Raising a lower bound a few operators at a time: one N–H σ bond and one N–S σ bond of the molecule CH₅NS (SMILES CSN) with its S–N bond stretched to 2.85 Å

The molecule CH₅NS (SMILES CSN), with its S–N bond stretched from 1.71 to 2.85 Å. Bond lengths in Å: N–H8 1.01. We keep 4 electrons in 4 atom-centred combinations of RHF/cc-pVDZ orbitals, and freeze the other 30. They are 1 = sp(N→H8), 2 = s(H8), 3 = p(S→N), 4 = p(N→S).

Let a_p and b_p remove an up and a down electron from orbital p, and E_pq = a_p†a_q + b_p†b_q. Then H = Σ h_pq E_pq + ½ Σ (pq|rs) (E_pq E_rs − δ_qr E_ps) is defined by these rounded integrals, with h_pq = h_qp and (pq|rs) = (qp|rs) = (rs|pq). Any others are set to zero. That can drop small repulsion integrals. With that and the rounding, this H is only a model of the active space. Energies are in millihartree.
h11 = −2100, h22 = −1494, h33 = −1019, h44 = −1787, h12 = −463, h13 = 1, h14 = −54, h23 = −9, h24 = 17, h34 = −43
(11|11) = 949, (11|22) = 531, (11|33) = 206, (11|44) = 680, (22|22) = 784, (22|33) = 170, (22|44) = 395, (33|33) = 472, (33|44) = 231, (44|44) = 676
(12|12) = 18, (14|14) = 67, (24|24) = 7, (34|34) = 5
(11|12) = 8, (11|23) = −3, (11|34) = −20, (22|12) = 36, (22|14) = −6, (22|23) = −7, (22|24) = −15, (33|14) = 11, (33|24) = 8, (33|34) = −3, (44|12) = −10, (44|14) = 11, (44|24) = 9, (44|34) = −13
(12|24) = −3, (12|34) = 2, (13|14) = −5, (14|23) = 2, (14|24) = 4, (14|34) = 3

E₀ is the lowest energy of this finite-basis H for 4 electrons with total spin 0. ⟨H⟩ is linear in the moments γ_pq = ⟨E_pq⟩ and Γ(pq|rs) = ⟨E_pq E_rs⟩ − δ_qr γ_ps, the spin-free one- and two-electron reduced density matrices (RDMs). As H is real, we can take the state to be real, with γ_pq = γ_qp and Γ(pq|rs) = Γ(rs|pq) = Γ(qp|sr). Minimizing ⟨H⟩ over all values of the moments that meet a chosen set of necessary conditions is a semidefinite program, and gives a lower bound (the variational 2-RDM method, or bootstrap).

Our operators are the excitations E_pq, the triplet excitations M_pq = √6 b_p†a_q, the singlet pairs S_pq = b_q a_p + b_p a_q, the triplet pairs T_pq = √6 a_q a_p, the hole pairs S† and T†, and c_p = √2 a_p and c†. The square roots only clear fractions. Averaging a state over all directions of its spin leaves γ and Γ unchanged, so we always do so, for trial states too. Then γ and Γ determine the averages of our operators' products. Normal ordering gives
⟨E_pq†E_rs⟩ = δ_pr γ_qs + Γ(qp|rs)
⟨M_pq†M_rs⟩ = 3δ_pr γ_qs − Γ(qp|rs) − 2Γ(qs|rp)
⟨S_pq†S_rs⟩ = Γ(pr|qs) + Γ(ps|qr)
⟨T_pq†T_rs⟩ = Γ(pr|qs) − Γ(ps|qr)
For holes, add 2δ_pq w_rs + 2δ_rs w_pq − δ_ps w_rq − δ_rq w_ps to each Γ(pq|rs), where w = δ − γ.

The N-representability conditions that we impose are:
- Sum rules, two for the number of electrons and one for the total spin: Σ γ_pp = 4, Σ_r Γ(pq|rr) = 3γ_pq and Σ_r Γ(pr|rq) = 0.
- Box bounds: 0 ≤ γ_pp ≤ 2, 0 ≤ Γ(pp|qq) ≤ 4, and any other γ is within ±1 and Γ within ±2.
- ⟨A†A⟩ ≥ 0 for each single operator A above.
- The square O†O has ⟨O†O⟩ ≥ 0 for every real combination O of the operators in a chosen basis, so that their moment matrix ⟨A†B⟩ is positive semidefinite. It has a block for each type of operator, and the constant 1 counts as type E. Complete blocks give the P (S, T), Q (S†, T†) and G (E, M) conditions.

This H is small enough to diagonalize, so we do that first. To make a trial state, we take the main kets of the exact lowest state, and optimize and round their amplitudes. This trial state, which we don't normalize, gives an upper bound. In its kets, pq creates the singlet pair a_p†b_q† + a_q†b_p†, and pp creates a_p†b_p†.
ψ = 50|11 34⟩ + 48|12 34⟩ + 30|22 34⟩ + 21|11 33⟩ + 17|11 44⟩ + 17|12 44⟩ + 16|12 33⟩ + 12|22 44⟩ + 8|22 33⟩ − 4|11 23⟩ + 3|13 22⟩ + 3|14 23⟩
Its energy is U ≈ −5035.701, and its correlation energy, counted from the determinant of its most occupied natural orbitals, is 100. The orbitals hold 1.21, 0.79, 1.00 and 1.00 electrons. By the gap we mean U minus the lower bound, and by a gain or loss a rise or fall of the lower bound. We also solve with complete blocks beforehand, and use that bound and E₀ to judge our progress and decide when to stop.

We start with the operators that act only within orbitals {1, 2} or {3, 4}:
Complete blocks: c, c†
Block E: 1, E11, E12, E21, E22, E33, E34, E43, E44
Block M: M11, M12, M21, M22, M33, M34, M43, M44
Block S: all but S13, S14, S23 and S24
Block S†: all but S13†, S14†, S23† and S24†
Block T: T12, T34
Block T†: T12†, T34†
The bound is then −5376.

At each step we look for single operators or small groups that would rule out the current minimizer, and shortlist them, mainly by cheap estimates that use ψ. We try each candidate by solving again, and keep the one that raises the bound most per operator. Those that we show or work through are picked afterwards: the winner, and a sample that favours large gains and violations. Choices are made before rounding, and ties or very near ties are broken arbitrarily. Gains, losses and computed bounds follow from the rounded gaps, so a very small gain or loss shows as zero. Moments, matrix entries, weights and other diagnostics are each rounded from unrounded values, so they can disagree in the last digits, or show as zero when small. Numbers are computed in floating point unless they are called proved. Proved bounds are rounded outwards, and the windows between them come from the printed numbers, as do percentages. By the minimizer we mean the optimal moments, taken near their analytic centre if they aren't unique.

The dual solution is a certificate: it writes ⟨H⟩ as the bound plus nonnegative terms, such as weighted squares. A term's slack is its value in ψ, so the slacks add up to the gap and show where the bound, or ψ, falls short. In a tight certificate, an operator's square can therefore have a large weight only if the operator nearly annihilates ψ. A certificate's split into squares isn't unique, so squares that we quote in different places can come from different splits.

Step 1. The gap is 340. We try 39 candidates, and show 12.
Slack in each block or other part of the certificate, leaving out any that rounds to zero: box bounds 327, single operators 1, E 2, M 3, S 1, S† 1, c 4, c† 1.
Terms with most slack, taking at most one from each block: 34(2 − Γ(14|22)) has 67; 30(2 − Γ(22|24)) has 61.
(a) The minimizer has Γ(14|44) = −2 (0.00 in ψ; coefficient 22 in ⟨H⟩, counting every term with this moment), Γ(11|44) = 1.19, Γ(14|41) = −0.75 and Γ(44|44) = 0.12. For O = S14 + S44,
⟨O†O⟩ = [Γ(11|44) + Γ(14|41)] + 2Γ(44|44) + 4Γ(14|44) = 0.44 + 0.24 − 8.00 = −7.32, against 0.78 in ψ.
Adding S14 would constrain Γ(11|14), Γ(12|42), Γ(14|43) and Γ(14|44), whose box-bound terms have slack 36 + 12 + 12 + 8 = 68. It gains 48.
(b) The minimizer has Γ(22|24) = 2 (−0.02 in ψ; coefficient −30 in ⟨H⟩) and Γ(14|22) = 2 (0.04 in ψ; coefficient −12 in ⟨H⟩). For A = M42, B = M12 and C = M22,
⟨A†A⟩ = 3γ22 − 2Γ(22|44) − Γ(24|42) = 0.98
⟨A†B⟩ = −Γ(12|24) − 2Γ(14|22) = −6, ⟨B†B⟩ = 3γ22 − 2Γ(11|22) − Γ(12|21) = 0.64
⟨A†C⟩ = −3Γ(22|24) = −6, ⟨B†C⟩ = −3Γ(12|22) = −1.03, ⟨C†C⟩ = 3γ22 − 3Γ(22|22) = 1.72
So O = A + 0.8B + 0.7C has ⟨O†O⟩ = −17, against 1.2 in ψ.
Adding M42 would constrain Γ(14|22), Γ(22|24), Γ(24|44), Γ(24|33) and 3 more, whose box-bound terms have slack 67 + 61 + 36 + 31 + 18 = 213. It gains 154.
(c) The minimizer has Γ(24|44) = −2 (0.00 in ψ; coefficient 18 in ⟨H⟩), Γ(22|44) = 0.82 and Γ(24|42) = −0.25. For O = S24 + S44,
⟨O†O⟩ = [Γ(22|44) + Γ(24|42)] + 2Γ(44|44) + 4Γ(24|44) = 0.57 + 0.24 − 8.00 = −7.19, against 0.68 in ψ.
Adding S24 would constrain Γ(14|22), Γ(22|24), Γ(24|44), Γ(12|24) and Γ(23|44), whose box-bound terms have slack 67 + 61 + 36 + 4 + 2 = 170. It gains 107.
Gains from other candidates: E14 → 126; E23 → 37; E24 → 130; E42 → 138; M14 → 69; M23 → 38; M41 → 77; S13† → 29; S24† → 116.
We keep M42, which moves an electron from s(H8) to p(N→S) and flips its spin.

In tables, O combines the new operators, and perhaps some already in the basis, so that its square has a negative average at the minimizer.

Step 2. The gap is 185.5. We try 36 candidates, and show 7.
Terms with most slack: 22(2 − Γ(11|14)) has 44; 16(2 + Γ(24|33)) has 31; 11(2 + Γ(12|24)) has 21.
The off-diagonal moments that lower the minimizer's energy most, relative to ψ, are Γ(14|33) = −1.60 (0.03 in ψ; coefficient 22 in ⟨H⟩), Γ(24|33) = −2 (−0.04 in ψ; coefficient 16 in ⟨H⟩), Γ(14|44) = −1.29 (0.00 in ψ; coefficient 22 in ⟨H⟩) and Γ(22|23) = 2 (−0.01 in ψ; coefficient −14 in ⟨H⟩).
The minimizer has Γ(14|34) = −2 (0.01 in ψ; coefficient 6 in ⟨H⟩), Γ(11|33) = 1.24, Γ(13|31) = −0.45 and Γ(44|44) = 0.11. For O = S44 + 0.9 S13,
⟨O†O⟩ = 2Γ(44|44) + 0.81[Γ(11|33) + Γ(13|31)] + 3.6Γ(14|34) = 0.22 + 0.64 − 7.20 = −6.34, against 0.81 in ψ.
Adding S13 would constrain Γ(14|34) and Γ(12|31), whose box-bound terms have slack 12 + 3 = 15. It gains 13.6.
Other candidates:
add | O | ⟨O†O⟩ | in ψ | gain
E14 | E14 − 0.7 E11 + 0.7 E33 | −4.6 | 0.59 | 118.1
E41 | E41 + 0.8 E33 − 0.7 E11 | −4.7 | 0.85 | 99.8
M14 | M43 − 0.9 M14 | −9.3 | 1.4 | 78.4
M41 | M41 − 0.8 M34 + 0.7 M11 | −15 | 2.9 | 106.9
S14 | S14 − 0.9 S11 | −5.8 | 1.5 | 37.2
S23† | S23† + S33† | −7.6 | 0.79 | 31.7
We keep E14, which moves an electron from p(N→S) to sp(N→H8).

Step 3. The gap is 67.4. We try 30 candidates, and show 12.
Terms with most slack: 7.5(2 + Γ(23|33)) has 15; the square of E14 + 0.43 E12 + 0.31 E44 − 1.06 + … with weight 25 has 13; 6.5(2 − Γ(22|23)) has 13.
(a) The minimizer has Γ(23|33) = −2 (−0.02 in ψ; coefficient 0 in ⟨H⟩), γ22 = 0.81, γ23 = 0.06, γ33 = 0.99, Γ(22|33) = 0.78, Γ(23|32) = −0.53 and Γ(33|33) = 0.11. For O = S23† + S33†,
⟨O†O⟩ = [2 − γ22 − γ33 + Γ(22|33) + Γ(23|32)] + [4 − 4γ33 + 2Γ(33|33)] + 2[2Γ(23|33) − 2γ23] = 0.45 + 0.26 − 8.24 = −7.53, against 0.79 in ψ.
Adding S23† would constrain Γ(23|33) and Γ(22|23), whose box-bound terms have slack 15 + 13 = 28. It gains 27.7.
(b) The minimizer has Γ(22|23) = 2 (−0.01 in ψ; coefficient −14 in ⟨H⟩) and Γ(22|22) = 0.22. For O = E32 − 0.7 E22 + 0.7 E33,
⟨O†O⟩ = [γ22 + Γ(23|32)] + 0.49[γ22 + Γ(22|22)] + 0.49[γ33 + Γ(33|33)] − 1.4Γ(22|23) + 1.4[γ23 + Γ(23|33)] − 0.98Γ(22|33) = 0.28 + 0.50 + 0.54 − 2.80 − 2.72 − 0.76 = −4.96, against 0.61 in ψ.
Adding E32 would constrain Γ(23|33) and Γ(22|23), whose box-bound terms have slack 15 + 13 = 28. It gains 32.8.
Gains from other candidates: E13 → 4.9; E23 → 38.0; M23 → 26.9; M32 → 26.2; M41 → 11.4; S13 → 2.0; S23 → 30.7; S13† → 1.3; S24† → 5.5; T13 → 6.6.
We keep E23, which moves an electron from p(S→N) to s(H8). The new certificate has E23 in the square of E14 + 0.72 E23 − 0.71 E22 + 0.97 + …, with weight 14, and its cross terms with E23 supply all of the coefficient −14 of Γ(22|23) in ⟨H⟩.

Step 4. The gap is 29.42. We try 29 candidates.
Slack by part: E 15.6, M 4.6, S 0.2, S† 1.4, T 0.1, T† 0.1, c 4.5, c† 2.9.
Terms with most slack: the square of E14 + 0.44 E12 + 0.34 E11 − 1.48 + … with weight 28 has 11; the square of c2 − 0.78 c1 + 0.27 c4 − 0.09 c3 with weight 83 has 4.5.
Off the diagonal, the energy is lowered most by Γ(24|33) = −1.31 (−0.04 in ψ; coefficient 16 in ⟨H⟩), γ24 = −0.23 (−0.04 in ψ; coefficient 34 in ⟨H⟩) and Γ(24|44) = −0.32 (0.00 in ψ; coefficient 18 in ⟨H⟩).
As a check, we then solve for each operator not yet in block E, with these gains: E13 → 3.19; E24 → 7.68; E31 → 0.06; E32 → 2.10; E41 → 3.11; E42 → 9.97.
And for each not yet in block M: M13 → 0.05; M14 → 8.07; M23 → 3.79; M24 → 8.59; M31 → 0.13; M32 → 3.42; M41 → 7.62.
And for each not yet in block S: S13 → 2.87; S14 → 3.86; S23 → 1.89; S24 → 5.46.
And for each not yet in block S†: S13† → 2.36; S14† → 4.30; S23† → 0.92; S24† → 5.92.
And for each not yet in block T: T13 → 0.09; T14 → 1.70; T23 → 3.78; T24 → 0.21.
And for each not yet in block T†: T13† → 0.21; T14† → 3.78; T23† → 1.70; T24† → 0.09.
The best of these is also the best of our candidates. We keep E42, which moves an electron from s(H8) to p(N→S). The new certificate has E42 in the square of E44 − 0.59 E22 − 0.58 E11 + 0.24 E42 + …, with weight 35, and its cross terms with E42 supply 16 of the coefficient 18 of Γ(24|44) in ⟨H⟩.

If a square averages to −v at the minimizer, forcing it up to zero should raise the bound by about kv²/2, where k is its stiffness. A new operator often gains more than that, since it allows other squares too. One extra solve gives the stiffness of every square: 1/k = gᵀ(∇²Φ)⁻¹g, where g is the gradient of that average with respect to the independent moments, and Φ = −μ Σ log det is the interior-point solver's barrier, summed over the blocks and scalar inequalities, at the central path's point with μ = gap/200. These estimates can be a poor guide, so we leave them out at steps where box bounds account for much of the gap.

Step 5. The gap is 19.45. We try 33 candidates, and show 12.
Terms with most slack: the square of E11 + 0.94 E14 + 0.64 E22 − 2.58 + … with weight 16 has 5.2; the square of c2 − 0.8 c1 + 0.24 c4 − 0.03 c3 with weight 80 has 4.1.
(a) The minimizer has Γ(23|43) = 0.52 (0.00 in ψ; coefficient 0 in ⟨H⟩) and Γ(12|31) = −0.77 (0.02 in ψ; coefficient 0 in ⟨H⟩). For A = M32, B = M43 and C = M11,
⟨A†A⟩ = 3γ22 − 2Γ(22|33) − Γ(23|32) = 1.35
⟨A†B⟩ = −3Γ(23|43) = −1.55, ⟨B†B⟩ = 3γ33 − 2Γ(33|44) − Γ(34|43) = 0.28
⟨A†C⟩ = −Γ(11|23) − 2Γ(12|31) = 1.66, ⟨B†C⟩ = −Γ(11|34) − 2Γ(13|41) = 0.00, ⟨C†C⟩ = 3γ11 − 3Γ(11|11) = 1.74
So O = A + B − 0.5C has ⟨O†O⟩ = −2.7, against 2.0 in ψ.
Adding M32 would give the enlarged matrix the lowest eigenvalue −2.0, whose eigenvector's square has stiffness 0.16, which suggests a gain of 0.32. It gains 1.24.
(b) The minimizer has Γ(24|43) = 0.47 (0.00 in ψ; coefficient 0 in ⟨H⟩) and Γ(12|24) = −0.40 (−0.05 in ψ; coefficient −6 in ⟨H⟩). For A = E42, B = E41, C = E12 and D = E43,
⟨A†A⟩ = γ22 + Γ(24|42) = 0.50
⟨A†B⟩ = γ12 + Γ(14|42) = 0.49, ⟨B†B⟩ = γ11 + Γ(14|41) = 0.49
⟨A†C⟩ = Γ(12|24) = −0.40, ⟨B†C⟩ = Γ(12|14) = 0.06, ⟨C†C⟩ = γ22 + Γ(12|21) = 1.37
⟨A†D⟩ = γ23 + Γ(24|43) = 0.51, ⟨B†D⟩ = γ13 + Γ(14|43) = −0.22, ⟨C†D⟩ = Γ(12|34) = 0.59, ⟨D†D⟩ = γ33 + Γ(34|43) = 1.90
So O = A − 0.8B + 0.4C − 0.4D has ⟨O†O⟩ = −0.54, against 0.30 in ψ.
Adding E41 would give eigenvalue −0.32 and stiffness 29, so we expect 1.5. It gains 7.52.
Gains from other candidates: E31 → 1.36; M14 → 6.17; M23 → 2.06; S23 → 1.62; S13† → 1.43; T13 and T24 → 6.02; T24 → 2.55; T13† → 2.55; T23† and T24† → 4.12; T24† → 0.89.
We keep E41, which moves an electron from sp(N→H8) to p(N→S). The operator E41 − 1.2 E42 takes an electron from the antibonding combination of sp(N→H8) and s(H8), φ1 − 1.2φ2 (where φ_p is orbital p), which holds only 0.02 electrons. So its square averages to only 0.030 in ψ, against 0.57 for E41 alone. The new certificate has E41 in the square of E42 − 0.93 E41 − 0.05 E43 + 1.51 + …, with weight 41, and its cross terms with E41 supply 4.0 of the coefficient 6 of Γ(14|43) in ⟨H⟩.

Step 6. The gap is 11.93. We try 32 candidates, and show 9.
Terms with most slack: the square of E23 + 0.95 E42 + 0.85 E14 − 0.81 E41 + … with weight 5.9 has 3.8; the square of M33 + 0.93 M12 + 0.84 M44 + 0.82 M22 + … with weight 54 has 1.3.
(a) The minimizer has Γ(13|22) = 0.329 (0.01 in ψ; coefficient 0 in ⟨H⟩), Γ(12|23) = 0.44 (−0.02 in ψ; coefficient 0 in ⟨H⟩), γ22 = 0.789, Γ(11|22) = 0.57, Γ(12|21) = 0.56, Γ(22|33) = 0.77 and Γ(23|32) = −0.48. For O = M12 + 0.8 M32,
⟨O†O⟩ = [3γ22 − 2Γ(11|22) − Γ(12|21)] + 0.64[3γ22 − 2Γ(22|33) − Γ(23|32)] − 1.6[Γ(12|23) + 2Γ(13|22)] = 0.67 + 0.84 − 1.76 = −0.25, against 1.5 in ψ.
Adding M32 would give eigenvalue −1.0 and stiffness 0.033, so we expect 0.02. It gains 0.88.
(b) The minimizer has Γ(23|44) = 0.18 (0.00 in ψ; coefficient 0 in ⟨H⟩) and Γ(12|24) = −0.20 (−0.05 in ψ; coefficient −6 in ⟨H⟩). For A = T12, B = T34 and C = T24,
⟨A†A⟩ = Γ(11|22) − Γ(12|21) = 0.01
⟨A†B⟩ = Γ(13|24) − Γ(14|23) = 0.01, ⟨B†B⟩ = Γ(33|44) − Γ(34|43) = 0.00
⟨A†C⟩ = Γ(12|24) − Γ(14|22) = −0.28, ⟨B†C⟩ = Γ(23|44) − Γ(24|43) = 0.24, ⟨C†C⟩ = Γ(22|44) − Γ(24|42) = 1.11
So O = A − 0.9B + 0.4C has ⟨O†O⟩ = −0.23, against 0.12 in ψ.
Adding T24 would give eigenvalue −0.11 and stiffness 160, so we expect 1.0. It gains 1.92.
(c) The minimizer has γ11 = 1.21, γ12 = 0.95, Γ(11|11) = 0.65, Γ(11|12) = 0.60 and Γ(11|23) = −0.12. For O = E12 − 0.9 E32 − 0.8 E11,
⟨O†O⟩ = [γ22 + Γ(12|21)] + 0.81[γ22 + Γ(23|32)] + 0.64[γ11 + Γ(11|11)] − 1.8Γ(12|23) − 1.6[γ12 + Γ(11|12)] + 1.44Γ(11|23) = 1.35 + 0.25 + 1.19 − 0.79 − 2.48 − 0.17 = −0.65, against 0.33 in ψ.
Adding E32 would give eigenvalue −0.40 and stiffness 27, so we expect 2.2. It gains 2.94.
Gains from other candidates: E13 → 1.92; M24 → 2.07; M31 → 1.16; S24 → 0.55; T13† → 1.92; T23† → 0.86.
We keep E32, which moves an electron from s(H8) to p(S→N). The new certificate has E32 in the square of E41 − 0.97 E42 + 0.15 E32 − 1.59 + …, with weight 35, and its cross terms with E32 supply −17 of the coefficient −18 of γ23 in ⟨H⟩.

Step 7. The gap is 8.99. We try 31 candidates, and show 9.
(a) The minimizer has Γ(11|24) = −0.30 (−0.06 in ψ; coefficient 0 in ⟨H⟩) and Γ(12|42) = 0.07 (−0.02 in ψ; coefficient −6 in ⟨H⟩). For A = E12, B = E14, C = E24 and D = E11,
⟨A†A⟩ = γ22 + Γ(12|21) = 1.35
⟨A†B⟩ = γ24 + Γ(12|41) = −0.02, ⟨B†B⟩ = γ44 + Γ(14|41) = 0.31
⟨A†C⟩ = Γ(12|42) = 0.07, ⟨B†C⟩ = Γ(14|42) = −0.48, ⟨C†C⟩ = γ44 + Γ(24|42) = 0.69
⟨A†D⟩ = γ12 + Γ(11|12) = 1.55, ⟨B†D⟩ = γ14 + Γ(11|14) = 0.03, ⟨C†D⟩ = Γ(11|24) = −0.30, ⟨D†D⟩ = γ11 + Γ(11|11) = 1.86
So O = A − B − C − 0.9D has ⟨O†O⟩ = −0.48, against 0.085 in ψ.
Adding E24 would give eigenvalue −0.18 and stiffness 140, so we expect 2.3. It gains 3.86.
(b) The minimizer has γ13 = 0.20 (0.01 in ψ; coefficient 2 in ⟨H⟩) and Γ(14|43) = −0.17 (0.00 in ψ; coefficient 6 in ⟨H⟩). For A = M42, B = M41 and C = M43,
⟨A†A⟩ = 3γ22 − 2Γ(22|44) − Γ(24|42) = 1.05
⟨A†B⟩ = 3γ12 − 2Γ(12|44) − Γ(14|42) = 1.41, ⟨B†B⟩ = 3γ11 − 2Γ(11|44) − Γ(14|41) = 1.97
⟨A†C⟩ = 3γ23 − 2Γ(23|44) − Γ(24|43) = −0.06, ⟨B†C⟩ = 3γ13 − 2Γ(13|44) − Γ(14|43) = 0.42, ⟨C†C⟩ = 3γ33 − 2Γ(33|44) − Γ(34|43) = 0.35
So O = A − 0.8B + 0.8C has ⟨O†O⟩ = −0.35, against 0.17 in ψ.
Adding M41 would give eigenvalue −0.46 and stiffness 0.20, so we expect 0.02. It gains 2.79.
Gains from other candidates: E31 → 3.59; M24 → 2.80; S24 → 1.32; S13† → 0.26; S24† → 0.89; T13† → 2.60; T14† → 0.00.
We keep E24, which moves an electron from p(N→S) to s(H8). The operator E24 + 1.2 E14 puts an electron into the bonding combination of s(H8) and sp(N→H8), φ2 + 1.2φ1, which already holds 1.98 electrons. So its square averages to only 0.028 in ψ, against 0.65 for E24 alone. The new certificate has E24 in the square of E14 + 0.69 E24 − 0.47 E42 + 0.42 E41 + …, with weight 53.

Step 8. The gap is 5.13. We try 32 candidates, and show 11.
Terms with most slack: the square of E14 − 0.78 E11 + 0.58 E24 + 1.05 + … with weight 57 has 1.7; the square of M44 + 0.89 M33 + 0.71 M22 + 0.63 M12 + … with weight 120 has 1.1.
(a) The minimizer has Γ(44|44) = 0.126 (0.115 in ψ) and γ33 = 0.996 (1.000 in ψ). For A = M33, B = M44 and C = M24,
⟨A†A⟩ = 3γ33 − 3Γ(33|33) = 2.654
⟨A†B⟩ = −Γ(33|44) − 2Γ(34|43) = −2.6442, ⟨B†B⟩ = 3γ44 − 3Γ(44|44) = 2.637
⟨A†C⟩ = −2Γ(23|34) − Γ(24|33) = 0.138, ⟨B†C⟩ = −3Γ(24|44) = 0.032, ⟨C†C⟩ = 3γ44 − 2Γ(22|44) − Γ(24|42) = 1.72
So O = A + B − 0.1C has ⟨O†O⟩ = −0.014, against 0.015 in ψ.
Adding M24 would give eigenvalue −0.028 and stiffness 670, so we expect 0.26. It gains 0.40.
(b) The minimizer has Γ(14|32) = −0.27 (−0.31 in ψ; coefficient 4 in ⟨H⟩) and Γ(13|42) = −0.25 (−0.29 in ψ; coefficient 0 in ⟨H⟩). For A = E32, B = E42, C = E41 and D = E31,
⟨A†A⟩ = γ22 + Γ(23|32) = 0.326
⟨A†B⟩ = Γ(23|42) = −0.250, ⟨B†B⟩ = γ22 + Γ(24|42) = 0.463
⟨A†C⟩ = Γ(14|32) = −0.273, ⟨B†C⟩ = γ12 + Γ(14|42) = 0.489, ⟨C†C⟩ = γ11 + Γ(14|41) = 0.53
⟨A†D⟩ = γ12 + Γ(13|32) = 0.464, ⟨B†D⟩ = Γ(13|42) = −0.255, ⟨C†D⟩ = Γ(13|41) = −0.384, ⟨D†D⟩ = γ11 + Γ(13|31) = 0.68
So O = A + B − 0.9C − 0.8D has ⟨O†O⟩ = −0.12, against 0.025 in ψ.
Adding E31 would give eigenvalue −0.070 and stiffness 0.080, so we expect less than 0.01. It gains 0.85.
Gains from other candidates: E13 → 0.57; M13 → 0.01; M13 and M23 → 0.31; M32 → 0.07; S13† → 0.05; T13 and T23 → 0.03; T23 → 0.00; T24 → 0.48; T13† → 0.48.
We keep E31, which moves an electron from sp(N→H8) to p(S→N). The operator E31 − 1.2 E32 takes an electron from the antibonding combination of sp(N→H8) and s(H8), φ1 − 1.2φ2, which holds only 0.02 electrons. So its square averages to only 0.042 in ψ, against 0.65 for E31 alone. The new certificate has E31 in the square of E32 − 0.73 E31 + 0.46 E42 + 0.14 E14 + …, with weight 24, and its cross terms with E31 supply −4.9 of the coefficient −10 of Γ(13|14) in ⟨H⟩.

Step 9. The gap is 4.28. We try 31 candidates, and show 7.
Off the diagonal, the energy is lowered most by Γ(14|41) = −0.661 (−0.644 in ψ; coefficient 67 in ⟨H⟩), Γ(14|14) = −0.014 (0.000 in ψ; coefficient 67 in ⟨H⟩) and γ14 = 0.037 (0.029 in ψ; coefficient −108 in ⟨H⟩).
add | lowest eigenvector of the enlarged matrix | eigenvalue −v | eigenvector's square in ψ | k | kv²/2 | gain
E13 | 0.5 E13 + 0.5 E23 + 0.4 E44 − 0.4 E12 + … | −0.022 | 0.0084 | 44 | 0.01 | 0.12
M13, M23 | 0.5 M13 − 0.5 M34 + 0.4 M23 + 0.3 M12 + … | −0.15 | 0.024 | 3.2 | 0.04 | 0.32
M14, M24 | 0.6 M43 − 0.5 M14 − 0.4 M24 + 0.4 M34 + … | −0.091 | 0.020 | 24 | 0.10 | 0.29
S14† | 0.6 S33† + 0.5 S44† + 0.4 S34† + 0.3 S14† + … | −0.024 | 0.010 | 24 | 0.01 | 0.39
T13† | 0.9 T34† − 0.4 T12† − 0.1 T13† | −0.011 | 0.0046 | 5200 | 0.31 | 0.30
T23† | T34† − 0.3 T12† + 0.08 T23† | −0.010 | 0.0044 | 5500 | 0.28 | 0.38
T24† | 0.9 T34† − 0.4 T12† − 0.05 T24† | −0.0035 | 0.010 | 5000 | 0.03 | 0.03
We keep S14†, which puts a singlet pair into sp(N→H8) and p(N→S).

Step 10. The gap is 3.89. We try 28 candidates, and show 6.
add | eigenvector | −v | in ψ | k | kv²/2 | gain
E13 | 0.5 E13 − 0.5 E11 + 0.5 E23 + 0.4 E33 + … | −0.037 | 0.0069 | 49 | 0.03 | 0.18
M13, M23 | 0.6 M34 − 0.5 M13 − 0.4 M23 + 0.3 M44 + … | −0.11 | 0.017 | 38 | 0.23 | 0.32
M24 | 0.5 M22 − 0.4 M33 − 0.4 M44 + 0.09 M24 + … | −0.0088 | 0.0084 | 1500 | 0.06 | 0.12
S24† | 0.7 S33† + 0.5 S14† + 0.4 S24† + 0.2 S34† + … | −0.074 | 0.0066 | 72 | 0.20 | 0.23
T14 | T12 − 0.2 T34 + 0.08 T14 | −0.0049 | 0.0044 | 9100 | 0.11 | 0.18
T13† | T34† + 0.2 T12† − 0.08 T13† | −0.0046 | 0.0042 | 12000 | 0.13 | 0.14
We keep S24†, which puts a singlet pair into s(H8) and p(N→S). The operator S24† + 1.2 S14† puts an electron into the bonding combination of s(H8) and sp(N→H8), φ2 + 1.2φ1, which already holds 1.98 electrons. So its square averages to only 0.031 in ψ, against 0.66 for S24† alone. The new certificate has S24† in the square of S14† + 0.69 S24† + 0.19 S33† − 0.15 S22† − 0.07 S44† + …, with weight 10, and its cross terms with S24† supply 6.0 of the coefficient 34 of γ24 in ⟨H⟩.

Step 11. The gap is 3.66. We try 25 candidates, and show 10.
Slack by part: E 2.03, M 0.90, S 0.11, S† 0.62.
Terms with most slack: the square of E41 − 0.94 E14 − 0.94 E42 − 2.1 + … with weight 41 has 1.2; the square of M44 + 0.89 M33 + 0.77 M22 + 0.51 M12 + … with weight 110 has 0.7; the square of S44† + 0.52 S11† + 0.26 S34† − 0.23 S33† + … with weight 53 has 0.36.
(a) The minimizer has γ14 = 0.035 (0.029 in ψ; coefficient −108 in ⟨H⟩). For A = T34† and B = T13†,
⟨A†A⟩ = 6 − 3γ33 − 3γ44 + Γ(33|44) − Γ(34|43) = 0.0048
⟨A†B⟩ = 3γ14 + Γ(13|34) − Γ(14|33) = 0.103, ⟨B†B⟩ = 6 − 3γ11 − 3γ33 + Γ(11|33) − Γ(13|31) = 1.14
So O = A − 0.1B has ⟨O†O⟩ = −0.0044, against 0.0046 in ψ.
Adding T13† would give eigenvalue −0.0046 and stiffness 16000, so we expect 0.17. It gains 0.16.
(b) The minimizer has Γ(13|44) = 0.05 (0.00 in ψ; coefficient 0 in ⟨H⟩) and Γ(14|44) = 0.011 (0.000 in ψ; coefficient 22 in ⟨H⟩). For A = M44, B = M34, C = M33 and D = M14,
⟨A†A⟩ = 3γ44 − 3Γ(44|44) = 2.6444
⟨A†B⟩ = −3Γ(34|44) = −0.9532, ⟨B†B⟩ = 3γ44 − 2Γ(33|44) − Γ(34|43) = 0.346
⟨A†C⟩ = −Γ(33|44) − 2Γ(34|43) = −2.6476, ⟨B†C⟩ = 3γ34 − 3Γ(33|34) = 0.9548, ⟨C†C⟩ = 3γ33 − 3Γ(33|33) = 2.654
⟨A†D⟩ = −3Γ(14|44) = −0.034, ⟨B†D⟩ = −2Γ(13|44) − Γ(14|43) = −0.064, ⟨C†D⟩ = −2Γ(13|34) − Γ(14|33) = −0.078, ⟨D†D⟩ = 3γ44 − 2Γ(11|44) − Γ(14|41) = 1.27
So O = A + 0.8B + 0.7C + 0.1D has ⟨O†O⟩ = −0.011, against 0.015 in ψ.
Adding M14 would give eigenvalue −0.012 and stiffness 1700, so we expect 0.12. It gains 0.25.
Gains from other candidates: E13 → 0.18; M31 and M32 → 0.08; M32 → 0.02; S13 → 0.03; S13† and S23† → 0.22; T14 → 0.24; T24 → 0.16; T23† → 0.24.
We keep M14, which moves an electron from p(N→S) to sp(N→H8) and flips its spin.

Step 12. The gap is 3.41. We try 22 candidates, and show 7.
add | eigenvector | −v | in ψ | k | kv²/2 | gain
E13 | 0.5 E13 + 0.5 E23 − 0.5 E11 + 0.4 E33 + … | −0.022 | 0.0049 | 100 | 0.02 | 0.07
M13, M23 | 0.5 M11 + 0.5 M13 + 0.3 M23 − 0.3 M33 + … | −0.025 | 0.017 | 29 | 0.01 | 0.08
M32 | 0.6 M22 − 0.4 M33 + 0.4 M12 + 0.03 M32 + … | −0.00091 | 0.010 | 8300 | <0.01 | 0.01
M41 | 0.7 M34 + 0.5 M42 − 0.4 M41 + 0.2 M43 + … | −0.020 | 0.012 | 65 | 0.01 | 0.07
S14 | 0.6 S44 + 0.5 S11 + 0.4 S33 − 0.09 S14 + … | −0.0042 | 0.0037 | 8300 | 0.07 | 0.09
S13†, S23† | 0.5 S33† + 0.5 S13† + 0.5 S23† − 0.4 S11† + … | −0.035 | 0.0056 | 40 | 0.02 | 0.26
T23† | 0.8 T34† − 0.6 T12† + 0.06 T23† | −0.0047 | 0.0040 | 5100 | 0.06 | 0.03
We keep S13† and S23†. The operator S23† + 1.2 S13† puts an electron into the bonding combination of s(H8) and sp(N→H8), φ2 + 1.2φ1, which already holds 1.98 electrons. So its square averages to only 0.021 in ψ, against 0.56 for S23† alone. The new certificate has S23† in the square of S14† + 0.72 S24† + 0.48 S23† + 0.47 S13† + …, with weight 33, and its cross terms with S23† supply −23 of the coefficient −86 of γ34 in ⟨H⟩.

Step 13. The gap is 3.15. We try 24 candidates, and show 8.
add | eigenvector | −v | in ψ | k | kv²/2 | gain
E13 | 0.5 E23 + 0.5 E13 + 0.4 E44 − 0.4 E11 + … | −0.0069 | 0.0062 | 1500 | 0.04 | 0.10
M13 | 0.7 M43 + 0.4 M21 + 0.4 M11 + 0.09 M13 + … | −0.0041 | 0.0047 | 12000 | 0.10 | 0.12
M23 | 0.7 M43 + 0.4 M21 + 0.3 M11 − 0.07 M23 + … | −0.0043 | 0.0050 | 11000 | 0.10 | 0.13
M24 | 0.6 M34 + 0.5 M21 + 0.5 M11 − 0.2 M24 + … | −0.0027 | 0.0040 | 4600 | 0.02 | 0.06
S13, S23 | 0.6 S22 − 0.6 S23 + 0.4 S13 − 0.3 S12 + … | −0.0061 | 0.0049 | 630 | 0.01 | 0.06
T14 | 0.8 T12 − 0.6 T34 + 0.06 T14 | −0.0059 | 0.0039 | 7700 | 0.13 | 0.15
T24 | 0.8 T12 − 0.5 T34 + 0.08 T24 | −0.0057 | 0.0040 | 7100 | 0.12 | 0.13
T23† | 0.8 T34† − 0.6 T12† + 0.06 T23† | −0.0059 | 0.0039 | 7700 | 0.13 | 0.15
We keep T14, which takes a triplet pair from sp(N→H8) and p(N→S). To see why T12 and T14 go together, note that T12|11 23⟩ = T14|11 34⟩. These kets have amplitudes −4 and 50 in ψ, so they cancel in T12 + 0.08 T14. Its square averages to 0.0046 in ψ, against 0.012 for T12 alone. The new certificate has T14 in the square of T12 − 0.16 T34 + 0.07 T14, with weight 56, and its cross terms with T14 supply 1.2 of the coefficient 6 of Γ(14|43) in ⟨H⟩.

With 14 operators added, the bound is −5038.70 and the gap is 3.00. We stop here, because little is left to gain in this way.

To judge what completing one block would gain, we can add up kv²/2 over the negative eigenvectors that it would have at the last minimizer:
block | lowest eigenvalue | Σ kv²/2 | gain
E | −0.0059 | 0.03 | 0.11
M | −0.0061 | 0.03 | 0.15
S | −0.0072 | 0.02 | 0.14
T | −0.0017 | 0.02 | 0.07
T† | −0.0017 | 0.02 | 0.07
Completing every block, which gives all of P, Q and G, would leave a gap of 2.556. Adding the T1 and T2 conditions as well, ⟨O†O + OO†⟩ ≥ 0 for every cubic O, would leave 0.367.

To see which of the first 12 choices still matter, we take each out of the final basis in turn:
operators | gain when added | loss if removed now
M42 | 154 | 0.02
E14 | 118.1 | 1.74
E23 | 38.0 | 0.38
E42 | 9.97 | 1.13
E41 | 7.52 | 1.07
E32 | 2.94 | 1.00
E24 | 3.86 | 0.12
E31 | 0.85 | 0.24
S14† | 0.39 | 0.52
S24† | 0.23 | 0.49
M14 | 0.25 | 0.09
S13†, S23† | 0.26 | 0.38

Every eigenstate is also stationary, with ⟨[H, E_pq]⟩ = 0, which is linear in the same moments.
This is what the most violated of these conditions would have gained at step 4, where the gap was 29.42 and our choice gained 9.97:
condition | value at the minimizer | gain
⟨[H, E12]⟩ = 0 | −22 | 0.00
⟨[H, E13]⟩ = 0 | −108 | 0.00
⟨[H, E14]⟩ = 0 | 94 | 0.34
⟨[H, E23]⟩ = 0 | −56 | 0.00
⟨[H, E24]⟩ = 0 | −196 | 0.47
Imposing them for all p and q gains 5.30 at that step, 0.01 with the final basis, and 0.000 with complete blocks.

The sum-of-squares certificate for the conditions that we chose, rounded to rational numbers and verified in exact arithmetic, proves E₀ ≥ −5038.71. These are some of its main squares:
weight | operator | slack
597 | E11 + 0.5 E22 + 0.44 E44 − 1.93 + … | 0.28
345 | E22 + 0.53 E12 − 0.32 E21 − 1.06 + … | 0.20
85 | M22 + 0.77 M44 + 0.73 M12 + 0.73 M33 + … | 0.21
38 | S14† + 0.66 S24† + 0.43 S13† + 0.43 S23† + … | 0.30
38 | S12† + 0.79 S11† + 0.47 S22† + 0.21 S44† + … | 0.24
30 | M33 + 0.75 M44 − 0.54 M34 + 0.15 M43 + … | 0.31
The sum E11 + E22 counts the electrons in sp(N→H8) and s(H8) together, and that number fluctuates much less than its parts: its variance is 0.0028 in ψ, against 0.40 for E11 alone.

With the trial state, we have proved −5038.71 ≤ E₀ ≤ −5035.70, a window of 3.01, or 3.0% of ψ's correlation energy. Our earlier diagonalization gave E₀ ≈ −5036.07, so the lower bound is off by 2.64 and the upper by 0.37.